Local energies of the spin-(3/2, ½) XYZ chain

Each cell n ∈ ℤ has spins aₙ and bₙ of lengths 3/2 and ½ (ħ = 1), and

H = Σₙ [aˣₙbˣₙ + bˣₙaˣₙ₊₁ + 0.5 (aʸₙbʸₙ + bʸₙaʸₙ₊₁) + 0.8 (aᶻₙbᶻₙ + bᶻₙaᶻₙ₊₁)].

Bound the ground-state energy per cell, e, by Barta's inequality with Jastrow functions.

Bounds are rounded outwards (lower ones down, upper ones and ⟨H⟩ up), but a fraction's decimal after ≈ is rounded to the nearest. Gaps come from the printed bounds.

Turning every aₙ by π about z leaves no positive off-diagonal element. The ground state is then nonnegative, so for any ψ > 0, e is an average of the local energy Hψ/ψ per cell over configurations, and at least its minimum. For spins of length s and z component m, put ψ = φ Π √binomial(2s, s + m). A step from m to m ± 1 then contributes s ∓ m in place of a square root. A pattern lists the sites in the order a₁, b₁, a₂, … and repeats. Single and double arrows are m = ±½ and ±3/2.

For φ = 1 the local energy is 0.45 on ⇑↑, −3.45 on ⇑↓, −0.85 on ↑↑, −2.15 on ↑↓ and −2.8 on ⇑↓↑↓, and a search of all patterns finds nothing lower than −3.45.

For φ = Πₙ u^((aᶻₙ)²), lowering aᶻₙ and lowering bᶻₙ multiplies φ by u^(−2aᶻₙ + 1); lowering aᶻₙ and raising bᶻₙ, by u^(−2aᶻₙ + 1); lowering bᶻₙ and lowering aᶻₙ₊₁, by u^(−2aᶻₙ₊₁ + 1); lowering bᶻₙ and raising aᶻₙ₊₁, by u^(2aᶻₙ₊₁ + 1) (with the values before the move).

pattern | local energy | at u = 7/5
⇑↑ | 1.2 − 0.75u⁻² | 0.8173
⇑↓ | −1.2 − 2.25u⁻² | −2.3480
↑↑ | −0.1 − 0.75u² | −1.5700
↑↓ | −1.9 − 0.25u² | −2.3900
⇑↓↑↓ | −1.55 − 1.125u⁻² − 0.125u² | −2.3690

Each piece of the local energy depends on at most two consecutive spins, so a configuration is a path through overlapping words, and the lowest is a cycle. The table shows a few, including the lowest from a search of them all, the pattern ↑↓, so e ≥ −2.39.

For φ = Πₙ u^(2 (aᶻₙbᶻₙ + bᶻₙaᶻₙ₊₁)), lowering aᶻₙ and lowering bᶻₙ multiplies φ by u^(−2bᶻₙ₋₁ − 2aᶻₙ − 2aᶻₙ₊₁ + 1); lowering aᶻₙ and raising bᶻₙ, by u^(−2bᶻₙ₋₁ + 2aᶻₙ + 2aᶻₙ₊₁ − 1); lowering bᶻₙ and lowering aᶻₙ₊₁, by u^(−2aᶻₙ − 2aᶻₙ₊₁ − 2bᶻₙ₊₁ + 1); lowering bᶻₙ and raising aᶻₙ₊₁, by u^(−2aᶻₙ − 2aᶻₙ₊₁ + 2bᶻₙ₊₁ − 1).

pattern | local energy | at u = 9/11
⇑↑ | 1.2 − 0.75u⁻⁶ | −1.3001
⇑↓ | −1.2 − 2.25u⁶ | −1.8750
↑↑ | 0.4 − 1.25u⁻² | −1.4673
↑↓ | −0.4 − 1.75u² | −1.5715
⇑↑↓↓ | −1 − 0.375u⁻⁴ − 0.125u⁴ | −1.8928
⇑↑⇓↓ | −1.125u⁻² − 0.375u² | −1.9316

With words of four spins, the search finds no cycle below the pattern ⇑↑⇓↓, so e ≥ −4207/2178 ≈ −1.9316.

A matrix-product state of bond dimension 32 gives e ≤ −1.7104. Each row below optimizes one factor for every product of z components of its type and of even degree. Distances count places in the order above. The factors printed above were simplified, so a row of the same type can do better. A gap is the distance to −1.7104 as a fraction of |e| ≈ 1.7104.

products | factors | e ≥ | gap | some lowest patterns | ⟨H⟩ in ψ | time
one site | 1 | −2.378 | 39% | ↓↑, ⇓↑ | −1.312 | 0.01 s
pairs, distance ≤ 1 | 3 | −1.909 | 12% | ⇓↑, ⇑↑⇓↓, ↑↑↓↓ | −1.7033 | 0.02 s
pairs, distance ≤ 2 | 5 | −1.816 | 6.2% | ↑↑, ⇓↑, ↑↑↓↓ | −1.689 | 0.02 s
pairs, distance ≤ 3 | 7 | −1.811 | 5.9% | ⇑↓, ⇓↑, ↑↑↓↓ | −1.695 | 0.09 s
pairs, distance ≤ 4 | 9 | −1.797 | 5.1% | ⇑↓, ↓↓, ⇓↑ | not computed | 1 s
degree ≤ 4, distance ≤ 2 | 13 | −1.759 | 2.8% | ⇑↓, ↑↓, ↓↑ | −1.7069 | 0.3 s
degree ≤ 4, distance ≤ 3 | 25 | −1.741 | 1.8% | ⇑↑, ⇑↓, ⇓↑ | −1.7091 | 2 s

So local energies and that state give −1.741 ≤ e ≤ −1.7104. The lower bound comes from the optimized factors of the row “degree ≤ 4, distance ≤ 3”, by a separate certificate that is not printed. For comparison, locally translation-invariant density matrices on five spins give e ≥ −1.7142 (0.4 s), a gap of 0.0038, which is 8.1 times narrower than the 0.0306 of local energies. Altogether, with those density matrices, −1.7142 ≤ e ≤ −1.7104.